An electron in a nanocrystal of cubic symmetry with 12 facets

In nm, the crystal is cut out by x + y ≤ 5, with its images under every permutation and sign change of x, y and z. Bound the lowest eigenvalue λ of the continuum −∇² with hard walls, and the confinement energy 38.1λ/m meV for an effective mass of m = 0.25 electron masses.

Bounds are rounded outwards (lower ones down, upper ones up). Gaps, percentages and energies in meV come from the printed bounds.

facet | copies | corners | area | distance from (0, 0, 0) | copies×area/distance
x + y = 5 | 12 | (5/2, 5/2, −5/2), (0, 5, 0), (5/2, 5/2, 5/2), (5, 0, 0) | 25√2/2 | 5√2/2 | 60

The volume is 250, and a ball of that volume has a lower level (Faber–Krahn), so λ ≥ 0.6462. A trial state that is constant on scaled copies of the surface gives λ ≤ π²Σ(area/distance)/(3×volume) ≈ π²×60.000/(3×250.00), at most 0.7896.

The section at height z or −z has the area S = 50 − 4z² for 0 ≤ z ≤ 5/2 and 100 − 40z + 4z² for 5/2 ≤ z ≤ 5. By Faber–Krahn in the plane it costs at least V = (2.4048255…)²π/S, so the lowest level of −f″ + Vf is a lower bound. With each slab's least V, integrate −f″ + Vf = 0.587f downwards from f(5) = 0:

down to z | largest S | V ≥ | −f′/f
4.75 | 0.2500 | 72.6 | 8.73
4.5 | 1.000 | 18.1 | 4.56
4.25 | 2.250 | 8.07 | 3.11
4 | 4.000 | 4.54 | 2.34
3.75 | 6.250 | 2.90 | 1.86
3.5 | 9.000 | 2.01 | 1.52
3.25 | 12.25 | 1.48 | 1.27
3 | 16.00 | 1.13 | 1.07
2.75 | 20.25 | 0.897 | 0.904
2.5 | 25.00 | 0.726 | 0.766
2.25 | 29.75 | 0.610 | 0.648
2 | 34.00 | 0.534 | 0.546
1.75 | 37.75 | 0.481 | 0.457
1.5 | 41.00 | 0.443 | 0.378
1.25 | 43.75 | 0.415 | 0.305
1 | 46.00 | 0.394 | 0.239
0.75 | 47.75 | 0.380 | 0.176
0.5 | 49.00 | 0.370 | 0.117
0.25 | 49.75 | 0.365 | 0.059
0 | 50.00 | 0.363 | 0.0027

With no node and f still growing at the middle, λ ≥ 0.587. Among states even under x → −x, y → −y and z → −z, Liu's Crouzeix–Raviart bound (6192 faces) puts the first two levels above 0.652 and 1.91. Given the second, Lehmann–Goerisch turns each Ritz upper bound into a lower one, here with polynomials on 48 tetrahedra:

degree | functions | lower | upper | gap/upper | time
2 | 73 | 0.6777 | 0.6834 | 0.83% | 20 ms
3 | 234 | 0.67962 | 0.67994 | 0.047% | 30 ms
4 | 542 | 0.679730 | 0.679787 | 0.0084% | 60 ms
6 | 1791 | 0.6797543 | 0.6797605 | 0.00091% | 0.3 s

With 0.6797543 ≤ λ ≤ 0.6797605, the energy is 103.594 to 103.596 meV, of which Faber–Krahn proves 95% and the slices 86%. The lowest level that is odd under x → −x lies in [1.38368, 1.38388], by the same method, so it is 107.27 to 107.31 meV higher.